The one-dimensional exponential model of [H–Li–H]⁺

Four electrons on a continuous line repel by w(r) = exp(−r/2), in atomic units. Fixed nuclei of charges 1, 3 and 1 at x = −3.5, 0.5 and 3.5 attract each with v(x) = −exp(−|x + 3.5|/2) − 3 exp(−|x − 0.5|/2) − exp(−|x − 3.5|/2). E is the lowest singlet, and E′ the lowest triplet. Nuclear repulsion is not included.

Bounds, including those on v, orbital energies and Onsager's cost, are rounded outwards (lower ones down, upper ones up). Gaps and the percentage recovered come from the printed numbers.

Cutting the line at ±11 with Neumann conditions can only lower E, and v ≥ −0.040 outside. With one, two, three or four electrons out there, their repulsion dropped and the rest bounded as below, the energy is at least −5.091 − 0.040 = −5.131, −4.236 − 2 × 0.040 = −4.316, −2.455 − 3 × 0.040 = −2.575 or −4 × 0.040 = −0.160. So a lower bound for |x| < 11 holds on the whole line, up to −5.131.

At the nuclei, v(−3.5) = −1 − 3 exp(−2) − exp(−3.5) = −1.436, v(0.5) = −exp(−2) − 3 − exp(−1.5) = −3.358 and v(3.5) = −exp(−3.5) − 3 exp(−1.5) − 1 = −1.700. Inside the cuts, orbitals 1 to 6 have energies of at least −2.455, −1.586, −1.246, −0.974, −0.655, −0.367. Dropping w gives E ≥ −2 × 2.455 − 2 × 1.586 = −8.082.

Onsager: w is positive definite, so the four electrons with countercharges 0.6, 1.8 and 0.7 at −3.5, 0.5 and 3.5 have energy ≥ 0, self-terms included. In place of their repulsion, v becomes −0.4 exp(−|x + 3.5|/2) − 1.2 exp(−|x − 0.5|/2) − 0.3 exp(−|x − 3.5|/2), at a cost of ½(4 + 0.6² + 1.8² + 0.7²)w(0) + 1.26w(3) + 1.08w(4) + 0.42w(7) ≤ 4.485. The new levels inside the cuts give E ≥ −2 × 0.859 − 2 × 0.461 − 4.485 = −7.125, recovering 41% of w's effect (about 2.34).

A preliminary trial state gives E ≤ −5.74. Bazley's inequality w ≥ P[P(w + c)⁻¹P]⁻¹P − c holds for any projection P and shift c > 0. If P keeps the orbital products with energy under the cutoff −5.74 + 6c, all others stay at or above −5.74, and a finite matrix gives the bound. Projected singly, the pairs in the orbitals (1,1,2,2), even or odd under exchange, would trade means for harmonic means:
pair | number | ⟨w⟩ | 1/⟨1/(w + 0.15)⟩ − 0.15
(1,1) even | 1 | 0.696 | 0.644
(1,2) odd | 3 | 0.478 − 0.078 ≈ 0.400 | 0.349
(1,2) even | 1 | 0.478 + 0.078 ≈ 0.556 | 0.468
(2,2) even | 1 | 0.462 | 0.334
First order is about −8.082 + 0.696 + 3 × 0.400 + 0.556 + 0.462 ≈ −5.168. The cutoff −4.84 keeps 128 singlets and gives −5.763. The best trial state's main configurations in the first eight orbitals have these uncertified weights.
orbitals | energy | in that matrix's lowest state | in the best trial state
(1,1,2,4) | −2 × 2.455 − 1.586 − 0.974 = −7.470 | 0.3837 | 0.3830
(1,1,2,2) | −2 × 2.455 − 2 × 1.586 = −8.082 | 0.1751 | 0.1758
(1,1,3,3) | −2 × 2.455 − 2 × 1.246 = −7.402 | 0.1738 | 0.1720
(1,1,4,4) | −2 × 2.455 − 2 × 0.974 = −6.858 | 0.0787 | 0.0791
(1,1,2,3) | −2 × 2.455 − 1.586 − 1.246 = −7.742 | 0.0771 | 0.0764
(1,1,3,5) | −2 × 2.455 − 1.246 − 0.655 = −6.811 | 0.0579 | 0.0577
(1,1,2,6) | −2 × 2.455 − 1.586 − 0.367 = −6.863 | 0.0132 | 0.0128
all others | – | 0.0405 | 0.0432

Rayleigh–Ritz with walls at ±11 gives upper bounds, and gaps are relative to w's effect, 2.34.
c | cutoff | Neumann states | lower | upper | gap | time
0.15 | −4.84 | 128 | −5.763 | −5.744 | 0.81% | 80 ms
0.3 | −3.94 | 321 | −5.7541 | −5.7455 | 0.37% | 0.15 s
0.5 | −2.74 | 870 | −5.7505 | −5.7465 | 0.17% | 0.50 s
At the fixed cutoff −3.94, c = 0.015 gives −5.7606, c = 0.15 gives −5.7563, c = 0.3 gives −5.7541 and c = 0.33 gives only the omitted states' −3.94 − 6 × 0.33 = −5.92. Altogether −5.7505 ≤ E ≤ −5.7465.

The same method encloses the other state.
state | bound without w (inside the cuts) | main orbitals and weight | lower | upper | minus E
lowest triplet | −7.742 | (1,1,2,3), 44% | −5.7387 | −5.7346 | [0.0078, 0.0159]

Moving the three nuclei gives:
spacings | nuclear repulsion | that plus E | E′ − E (≥ 0 by Lieb–Mattis)
3, 2 | 3w(2) + 3w(3) + w(5) = 1.8551 | [−4.5712, −4.5669] | [0.0774, 0.0906]
3.5, 2.5 | 3w(2.5) + 3w(3.5) + w(6) = 1.4306 | [−4.6239, −4.6157] | [0.0264, 0.0432]
4, 3 | 3w(3) + 3w(4) + w(7) = 1.10559 | [−4.6450, −4.6409] | [0.0078, 0.0159]
4.5, 3.5 | 3w(3.5) + 3w(4.5) + w(8) = 0.8558 | [−4.6583, −4.6498] | [0, 0.0123]
5.5, 4.5 | 3w(4.5) + 3w(5.5) + w(10) = 0.5147 | [−4.6541, −4.6447] | [0, 0.0099]